The saturation field of a Heisenberg magnet on an infinite decorated chain of three sites per cell

Site i has spin sᵢ and spin vector Sᵢ (ħ = 1). H is the sum of h over all shifts of the site numbers by multiples of 3. When −BΣᵢ Sᵢᶻ is added, the fully polarized state is a ground state exactly when B ≥ B*. Enclose B* for
  (a) h = S₁·S₂ + S₁·S₄ + S₂·S₃ + S₂·S₆ + S₃·S₆, with spin 1/2 on sites 1 and 3; 5/2 on site 2
  (b) h = S₁·S₂ + S₁·S₄ + S₂·S₃ + S₂·S₆ + S₃·S₆, with all spins 3/2
  (c) h = S₁·S₂ + S₁·S₄ + S₂·S₃ + 2S₂·S₆ + 2S₃·S₆, with spin 2 on sites 1 and 3; 3/2 on site 2
  (d) h = S₁·S₂ + 2S₁·S₄ + 3S₂·S₃ + S₂·S₆ + 2S₃·S₆, with spin 1 on site 1; 1/2 on sites 2 and 3

Bounds are rounded outwards (lower ones down, upper ones up). Percentages come from the rounded numbers as printed.

(a) Put nᵢ = sᵢ − Sᵢᶻ ≥ 0 and let J be the couplings. Counted from the polarized state, the energy is Σ Jnᵢnⱼ + Σ (B − Σⱼ Jsⱼ)nᵢ plus the transverse exchange. With |A|² = A†A, that exchange is the cross part of W/2, where
  W = |S₁⁺ + S₂⁺|² + |S₁⁺ + S₄⁺|² + |S₂⁺ + S₃⁺ + S₆⁺|² + translates.
The rest of W is Σ κᵢSᵢ⁻Sᵢ⁺, and Sᵢ⁻Sᵢ⁺ = nᵢ(2sᵢ + 1 − nᵢ) ≤ 2sᵢnᵢ. Both W and Σ Jnᵢnⱼ are nonnegative and can be dropped. So no number of flips lowers the energy once B ≥ Σⱼ Jsⱼ + κᵢsᵢ at every site:
site | Σⱼ Jsⱼ | κᵢ | field
1 | 7/2 | 1 + 1 + 1 = 3 | 5
2 | 3/2 | 1 + 1 = 2 | 13/2
3 | 6 | 1 + 1 = 2 | 7
So B* ≤ 7.

One magnon, made by Σ uᵢSᵢ⁻, lowers the energy if B < Σ Jsᵢsⱼ(uᵢ − uⱼ)²/Σ sᵢuᵢ². With u = (0, 0, 1), changing sign from cell to cell,
  B* ≥ [(5/2)·1² + (1/4)·2²]/[(1/2)·1²] = 7. The bounds meet, so B* = 7.

(b) Now
  W = |S₁⁺ + S₂⁺|² + |S₁⁺ + S₄⁺|² + |S₂⁺ + S₃⁺ + S₆⁺|² + translates.
It is enough that B reach these fields:
site | Σⱼ Jsⱼ | κᵢ | field
1 | 9/2 | 1 + 1 + 1 = 3 | 9
2 | 9/2 | 1 + 1 = 2 | 15/2
3 | 6 | 1 + 1 = 2 | 9
So B* ≤ 9.

With u = (0, 0, 1), changing sign from cell to cell,
  B* ≥ [(9/2)·1² + (9/4)·2²]/[(3/2)·1²] = 9. The bounds meet, so B* = 9.

(c) Now
  W = |S₁⁺ + S₂⁺|² + |S₁⁺ + S₄⁺|² + (1/4)|4S₂⁺ + S₆⁺|² + |S₃⁺ + S₆⁺|² + |S₂⁺ + S₃⁺ + S₆⁺|² + translates.
It is enough that B reach these fields:
site | Σⱼ Jsⱼ | κᵢ | field
1 | 11/2 | 1 + 1 + 1 = 3 | 23/2
2 | 8 | 1 + 4 + 1 = 6 | 17
3 | 25/2 | 1/4 + 1 + 1 + 1 + 1 = 17/4 | 21
So B* ≤ 21.

With u = (0, 1, 6), changing sign from cell to cell,
  B* ≥ [3·1² + 3·5² + 6·7² + 8·12²]/[(3/2)·1² + 2·6²] = 1016/49 ≥ 20.7346.

Hence 20.7346 ≤ B* ≤ 21, a gap of 1.3% of the lower bound.

(d) Now
  W = (1/4)|S₁⁺ + 4S₂⁺|² + 2|S₁⁺ + S₄⁺|² + 2|S₂⁺ + S₃⁺|² + |S₃⁺ + S₆⁺|² + |S₂⁺ + S₃⁺ + S₆⁺|² + translates.
It is enough that B reach these fields:
site | Σⱼ Jsⱼ | κᵢ | field
1 | 9/2 | 1/4 + 2 + 2 = 17/4 | 35/4
2 | 3 | 4 + 2 + 1 = 7 | 13/2
3 | 4 | 2 + 1 + 1 + 1 + 1 = 6 | 7
So B* ≤ 35/4.

With u = (5, −1, 0), changing sign from cell to cell,
  B* ≥ [(1/2)·6² + 2·10² + 1²]/[5² + (1/2)·1²] = 146/17 ≥ 8.5882.

Hence 8.5882 ≤ B* ≤ 8.75, a gap of 1.9% of the lower bound.